The fourth gap of the optical superlattice −6 cos 4x − 6 cos 6x + 10 cos 10x

An atom on the infinite line has H = −d²/dx² + V with V = −6 cos 4x − 6 cos 6x + 10 cos 10x, of period π, in recoil units. Bound the gap between bands 4 and 5.

Bounds are rounded outwards (lower ones down, upper ones up). Percentages, and bounds on the gap for this V, come from the printed numbers.

V is even, so by Floquet theory gap n lies between the levels aₙ and bₙ that grow out of cos nx and sin nx. Here they are a₄ and b₄, of period π. Subdividing the period proves V ≥ v = −11.7, against −22 from the amplitudes alone.

a₄ is the third level among 1, cos 2x, cos 4x, …, where
V × 1 = −6 cos 4x − 6 cos 6x + 10 cos 10x
V cos 2x = −3 cos 2x − 3 cos 4x − 3 cos 6x + 2 cos 8x + 5 cos 12x
V cos 4x = −3 − 3 cos 2x + 5 cos 6x − 3 cos 8x − 3 cos 10x + 5 cos 14x
V cos 6x = −3 − 3 cos 2x + 5 cos 4x − 3 cos 10x − 3 cos 12x + 5 cos 16x
V cos 8x = 2 cos 2x − 3 cos 4x − 3 cos 12x − 3 cos 14x + 5 cos 18x
Twice the mean of f(H − E)g, for f and g up to cos 8x, is the matrix

  [−2E, 0, −6, −6, 0]
  [0, 1 − E, −3, −3, 2]
  [−6, −3, 16 − E, 5, −3]
  [−6, −3, 5, 36 − E, 0]
  [0, 2, −3, 0, 64 − E]

At E = 15.5 its pivots in Gaussian elimination (exact in sign) are −31.0, −14.5, 2.28, 2.13 and −0.877. As three are negative, min–max gives a₄ < 15.5. On the omitted waves H − E ≥ q² + v − E, where q ≥ 10 is the wave number. So the Schur complement is at least the matrix minus Σ uuᵀ/(q² + v − E), with u each wave's column of couplings. For the lower bound take E = 15.23:

omitted | u | denominator
cos 10x | (10, 0, −3, −3, 0) | 100 − 11.7 − 15.23 = 73.07
cos 12x | (0, 5, 0, −3, −3) | 144 − 11.7 − 15.23 = 117.07
cos 14x | (0, 0, 5, 0, −3) | 196 − 11.7 − 15.23 = 169.07
cos 16x | (0, 0, 0, 5, 0) | 256 − 11.7 − 15.23 = 229.07
cos 18x | (0, 0, 0, 0, 5) | 324 − 11.7 − 15.23 = 297.07

The entries that change are
(1, 1): −30.46 − 100/73.07 ≈ −31.82855
(1, 3): −6 + 30/73.07 ≈ −5.58943
(1, 4): −6 + 30/73.07 ≈ −5.58943
(2, 2): −14.23 − 25/117.07 ≈ −14.44355
(2, 4): −3 + 15/117.07 ≈ −2.87187
(2, 5): 2 + 15/117.07 ≈ 2.12813
(3, 3): 0.77 − 9/73.07 − 25/169.07 ≈ 0.49896
(3, 4): 5 − 9/73.07 ≈ 4.87683
(3, 5): −3 + 15/169.07 ≈ −2.91128
(4, 4): 20.77 − 9/73.07 − 9/117.07 − 25/229.07 ≈ 20.46082
(4, 5): 0 − 9/117.07 ≈ −0.07688
(5, 5): 48.77 − 9/117.07 − 9/169.07 − 25/297.07 ≈ 48.55574

The pivots become −31.8, −14.4, 2.10, 2.21 and 0.101. As only two are negative, a₄ ≥ 15.23.

b₄ is the second level among sin 2x, sin 4x, sin 6x, …, where
V sin 2x = 3 sin 2x + 3 sin 4x − 3 sin 6x − 8 sin 8x + 5 sin 12x
V sin 4x = 3 sin 2x − 5 sin 6x − 3 sin 8x − 3 sin 10x + 5 sin 14x
V sin 6x = −3 sin 2x − 5 sin 4x − 3 sin 10x − 3 sin 12x + 5 sin 16x
V sin 8x = −8 sin 2x − 3 sin 4x − 3 sin 12x − 3 sin 14x + 5 sin 18x
V sin 10x = −3 sin 4x − 3 sin 6x − 3 sin 14x − 3 sin 16x + 5 sin 20x
Up to sin 10x the matrix is

  [7 − E, 3, −3, −8, 0]
  [3, 16 − E, −5, −3, −3]
  [−3, −5, 36 − E, 0, −3]
  [−8, −3, 0, 64 − E, 0]
  [0, −3, −3, 0, 100 − E]

At E = 14.81 its pivots are −7.81, 2.34, 6.18, 14.8 and −0.333. As two are negative, b₄ < 14.81. For the lower bound take E = 14.69:

omitted | u | denominator
sin 12x | (5, 0, −3, −3, 0) | 144 − 11.7 − 14.69 = 117.61
sin 14x | (0, 5, 0, −3, −3) | 196 − 11.7 − 14.69 = 169.61
sin 16x | (0, 0, 5, 0, −3) | 256 − 11.7 − 14.69 = 229.61
sin 18x | (0, 0, 0, 5, 0) | 324 − 11.7 − 14.69 = 297.61
sin 20x | (0, 0, 0, 0, 5) | 400 − 11.7 − 14.69 = 373.61

The entries that change are
(1, 1): −7.69 − 25/117.61 ≈ −7.902567
(1, 3): −3 + 15/117.61 ≈ −2.872460
(1, 4): −8 + 15/117.61 ≈ −7.872460
(2, 2): 1.31 − 25/169.61 ≈ 1.162603
(2, 4): −3 + 15/169.61 ≈ −2.911562
(2, 5): −3 + 15/169.61 ≈ −2.911562
(3, 3): 21.31 − 9/117.61 − 25/229.61 ≈ 21.124596
(3, 4): 0 − 9/117.61 ≈ −0.076524
(3, 5): −3 + 15/229.61 ≈ −2.934672
(4, 4): 49.31 − 9/117.61 − 9/169.61 − 25/297.61 ≈ 49.096410
(4, 5): 0 − 9/169.61 ≈ −0.053063
(5, 5): 85.31 − 9/169.61 − 9/229.61 − 25/373.61 ≈ 85.150825

The pivots become −7.90, 2.30, 6.05, 14.6 and 0.887. As only one is negative, b₄ ≥ 14.69.

So 0.42 ≤ a₄ − b₄ ≤ 0.81. With other numbers of waves in each sector:

waves | b₄ | a₄ | uncertainty/gap | time
3 | [14.53, 15.38] | [13.5, 17.6] | 880% | 3 ms
4 | [14.65, 14.97] | [15.15, 15.69] | 153% | 3 ms
5 | [14.69, 14.81] | [15.23, 15.50] | 69% | 2 ms
6 | [14.69, 14.81] | [15.25, 15.38] | 44% | 2 ms
7 | [14.6983, 14.7052] | [15.25, 15.38] | 24% | 2 ms
8 | [14.6986, 14.6998] | [15.260, 15.271] | 2.2% | 2 ms
9 | [14.69868, 14.69894] | [15.26108, 15.26176] | 0.17% | 2 ms
10 | [14.698693, 14.698719] | [15.26110, 15.26129] | 0.038% | 3 ms
11 | [14.698693, 14.698718] | [15.261113, 15.261141] | 0.0094% | 3 ms
12 | [14.69869355, 14.69869438] | [15.261113, 15.261140] | 0.0049% | 3 ms
13 | [14.69869356, 14.69869369] | [15.2611140, 15.2611158] | 0.00034% | 3 ms

The gap therefore lies in [0.56242031, 0.56242224].

Perturbatively, a₄ − b₄ is about twice the amplitude for scattering from wave number −4 to 4. Keeping only forward steps:
−4 → 0 → 4: (−3)×(−3)/16 ≈ 0.563
Twice that is about 1.13, which is 2.01 times the true value.

Changing one amplitude:

amplitude of cos 10x | a₄ − b₄
−10 | [0.970, 0.971]
0 | [0.776, 0.777]
5 | [0.662, 0.663]
10 | [0.562, 0.563]
20 | [0.419, 0.420]
30 | [0.333, 0.334]